Twelve s and d bosons between the U(5), O(6) and SU(3) limits: the lowest L = 2 level

In the interacting boson model of a nucleus, twelve bosons occupy one s and five d states. With n_d the number of d bosons, d̃_m = (−1)^m d_(−m) and T_k = [d† × d̃] coupled to rank k,
H = 9 n_d − Q·Q − 2 T₃·T₃, Q = d†s + s†d̃ − 0.8 (√7/2) T₂,
in units of the quadrupole strength. Bound E, the lowest energy with angular momentum L = 2.

After allowing for any numerical error, bounds are rounded outwards (lower ones down, upper ones up), and gaps come from the printed numbers. In the pair matrices, diagonal elements are rounded down, and the others away from zero.

Q = 0.2 Q′ + 0.8 Q″ mixes generators of O(6) and SU(3), so Q·Q = 0.2 Q′·Q′ + 0.8 Q″·Q″ − 0.28 T₂·T₂. In the labels σ of O(6) and τ of O(5), Q′·Q′ = σ(σ + 4) − τ(τ + 3), while Q″·Q″ = C/2 − 3L(L + 1)/8 with the SU(3) Casimir C = λ² + μ² + λμ + 3λ + 3μ, and T₂·T₂ = [4n_d(n_d + 5) − 4τ(τ + 3) + L(L + 1)]/14. Also T₃·T₃ = τ(τ + 3)/2 − L(L + 1)/10. So at L = 2, H = f − 0.2 σ(σ + 4) − 0.4 C, with f = 9.4 n_d + 0.08 n_d² − 0.88 τ(τ + 3) + 3.12, and E is at least the sum of the parts' minima. This L allows τ = 1, 2, 4, 5, 7, … with n_d = τ, τ + 2, …, and f is least at n_d = 11, τ = 11. With σ ≤ 12 and C ≤ 24·27 (at λ = 24, μ = 0), E ≥ −19.32 − 38.4 − 259.2 ≥ −316.92. The first two parts both conserve τ, and together are tridiagonal in n_d, since σ(σ + 4) = 12·16 − P†P with P = d̃·d̃ − s². At τ = 11 the only element is (−57.72). Next, τ = 10 has no level below −47.41, τ = 8 none below −30.71 and τ = 7 none below −24.29, nor do the remaining τ. So E ≥ −57.72 − 259.2 ≥ −316.92.

H is also a sum over 66 pairs, once one-body terms are shared among 11 partners. On the pair states (s², d²) of spin 0, (sd, d²) of spin 2 and d² of spin 4, the pair Hamiltonian, rounded so that its lowest eigenvalues can only fall, is [−0.9091, −4.4722; −4.4722, 4.1018], [−2.0837, 2.9934; 2.9934, −1.9782] and −0.2982, with lowest eigenvalues ≥ −3.5299, −5.0249 and −0.2982. So E ≥ 66·(−5.0249) ≥ −331.65. Fixing ⟨L·L⟩ = 6 gives −282.07. That optimum is no state, since its unrounded moments give Var(n_d) ≈ −9.8.

Squares of one-body operators can't be negative, so they can be subtracted from H first, as can any multiple of L·L − 6, which vanishes in this sector. The best choice, rounded, is O₁†·O₁ + 0.278 (L·L − 6), with O₁ = −0.15 d†s − 0.57 s†d̃ − 0.82 (√7/2) T₂. The pair matrices become [−0.9043, −4.8546; −4.8546, 4.5334], [−2.7042, 1.8888; 1.8888, −0.3569] and −3.7456, with lowest eigenvalues ≥ −3.7496, −3.7543 and −3.7456. So E ≥ 66·(−3.7543) ≥ −247.79. Unrounded, the bound is −247.63. Reoptimized, it falls to −270.15 without the squares of rank 2, while any other one kind can be left out to these digits.

The lowest L = 2 states of the three symmetry limits, and diagonalization (339 states), give upper bounds. The relaxations' moments are uncertified.
source | bound on E | ⟨n_d⟩ | ⟨n_d²⟩ | ⟨Q·Q⟩ | ⟨T₃·T₃⟩
U(5) vibrator | ≤ −72.91 | 1.00 | 1.00 | 79.12 | 1.40
O(6) γ-soft rotor | ≤ −161.08 | 5.23 | 30.62 | 205.37 | 1.40
SU(3) rotor | ≤ −228.58 | 7.70 | 62.08 | 282.20 | 7.82
diagonalization | ≤ −237.29 | 6.65 | 47.39 | 278.69 | 9.25
with squares (30 ms) | ≥ −247.63 | 6.97 | 52.38 | 279.77 | 15.28
pairs and L·L (20 ms) | ≥ −282.07 | 8.33 | 59.67 | 273.59 | 41.74
So −247.63 ≤ E ≤ −237.29, with the lower bound from the unrounded squares, which aren't printed. Relative to the quadrupole energy 278.69, the gaps are 29% for the separate Casimirs, 29% for the tridiagonal bound, 16% for pairs with ⟨L·L⟩ fixed and 3.7% with squares.

Two lower bounds and the upper bound, for even L up to 8:
L | tridiagonal | with squares | E ≤
0 | −331.68 | −249.29 | −238.97
2 | −316.92 | −247.63 | −237.29
4 | −321.28 | −243.70 | −233.35
6 | −309.84 | −237.40 | −227.09
8 | −294.24 | −228.60 | −218.37
E(2) − E(0) lies between −8.66 and 12.00, so these bounds don't order the two.